Counting the bound states of a sum of exponentials

(a) A particle in three dimensions has H = −∇² + V with V = −4e^(−2r) − 10e^(−3r) (ħ²/2m = 1). How many levels E₀ < E₁ < … lie below the continuum among s states? Also enclose the highest of them.
(b) As in (a), with V = −4e^(−2r) − 16e^(−3r).

Bounds are rounded outwards (lower ones down, upper ones up). Gaps and percentages come from the rounded numbers as printed.

(a) All levels below are those among s states. On u = rψ, with u(0) = 0, H acts as −u″ + Vu. Put z = 1 − e^(−r) ∈ (0, 1), so that z′ = 1 − z and V = −14 + 38z − 34z² + 10z³. The continuum starts at 0, which is also the min–max value of any level that doesn't exist.

The Hulthén potential V₀ = −3/z has levels eₙ = −(3 + (n + 1)²)²/(2n + 2)² while (n + 1)² < 3, and a continuum from −3. Since
  z(V − V₀ − 3) = 3 − 17z + 38z² − 34z³ + 10z⁴ = (1 − z)[(z − 2/5)²(16 − 10z) + 11/25 + 2z/5] ≥ 0
min–max gives E₁ ≥ −3 + 3 = 0. So there is at most one level among s states.

The state u = z e^(−ar) has ⟨zⁿ⁺¹⟩/⟨zⁿ⟩ = (n + 3)/(2a + n + 3), and kinetic energy a(a + 1). So ⟨H⟩ = a(a + 1) − 14 + 114/(2a + 3) − 204/((a + 2)(2a + 3)) + 300/((a + 2)(2a + 3)(2a + 5)), which has a minimum near a = 0.535, and a = 1/2 gives E₀ ≤ 3/4 − 14 + 57/2 − 102/5 + 5 = −3/20 = −0.15. That is below 0, so the count among s states is exactly one.

For real W(r), integrating ‖u′ + Wu‖² by parts gives H = A†A + U, with A = d/dr + W and U = V + W′ − W² (it is enough to treat u that vanish near r = 0). As A†A ≥ 0, E₀ ≥ inf U, and a number lies under U if the difference can be written with no negative term. With W = a/z + bz + kz², U = −(a² + a)/z² + a/z − 2ab + b − 14 + (−2ak − b + 2k + 38)z − (b² + 2k + 34)z² + (10 − 2bk)z³ − k²z⁴, and inf U is largest near a = −0.822, b = 4.38 and k = −3.27. For W = −5/(6z) + 9z/2 − 7z²/2,
  W′ = 5/(6z²) − 5/(6z) + 9/2 − 23z/2 + 7z² and W² = 25/(36z²) − 15/2 + 35z/6 + 81z²/4 − 63z³/2 + 49z⁴/4
  U = 5/(36z²) − 5/(6z) − 2 + 62z/3 − 189z²/4 + 83z³/2 − 49z⁴/4
  z²(U + 1/3) = 5/36 − 5z/6 − 5z²/3 + 62z³/3 − 189z⁴/4 + 83z⁵/2 − 49z⁶/4 = (z − 1/4)²[(z − 3/4)²[z(17 − 49z/4) + 115/32] + (407/3072 − 11z/96)] + (1/128)(z − 61/96)² + 437/393216 ≥ 0
so E₀ ≥ −1/3 > −0.334.

So −0.334 ≤ E₀ ≤ −0.150, a gap of 115% of its binding energy. Numerically (uncertified) E₀ ≈ −0.1596. On the same scale the lower bound misses it by 109%, and the upper by 6.0%.

(b) Put z = 1 − e^(−r) ∈ (0, 1), so that z′ = 1 − z and V = −20 + 56z − 52z² + 16z³.

The Hulthén potential V₀ = −4/z has levels eₙ = −(4 + (n + 1)²)²/(2n + 2)² while (n + 1)² < 4, and a continuum from −4. Since
  z(V − V₀ − 4) = 4 − 24z + 56z² − 52z³ + 16z⁴ = (1 − z)[(z − 1/3)²(73/3 − 16z) + (z − 1)² + 8/27] ≥ 0
min–max gives E₁ ≥ −4 + 4 = 0. So there is at most one level among s states.

The state u = z e^(−ar) has ⟨zⁿ⁺¹⟩/⟨zⁿ⟩ = (n + 3)/(2a + n + 3), and kinetic energy a(a + 1). So ⟨H⟩ = a(a + 1) − 20 + 168/(2a + 3) − 312/((a + 2)(2a + 3)) + 480/((a + 2)(2a + 3)(2a + 5)), which has a minimum near a = 0.931, and a = 1 gives E₀ ≤ 2 − 20 + 168/5 − 104/5 + 32/7 = −22/35 < −0.628. That is below 0, so the count among s states is exactly one.

With W = a/z + b, U = −(a² + a)/z² + (a − 2ab)/z − b² − 20 + 56z − 52z² + 16z³, and inf U is largest near a = −1.00 and b = 2.14. For W = 13/6 − 1/z,
  W′ = 1/z² − 1/z and W² = 1/z² − 13/(3z) + 169/36
  U = 10/(3z) − 889/36 + 56z − 52z² + 16z³
  z(U + 49/36) = 10/3 − 70z/3 + 56z² − 52z³ + 16z⁴ = (1 − z)[(z − 1/3)²(58/3 − 16z) + 6(z − 4/9)²] ≥ 0
so E₀ ≥ −49/36 > −1.362.

So −1.362 ≤ E₀ ≤ −0.628, a gap of 112% of its binding energy. Numerically (uncertified) E₀ ≈ −0.6581. On the same scale the lower bound misses it by 107%, and the upper by 4.6%.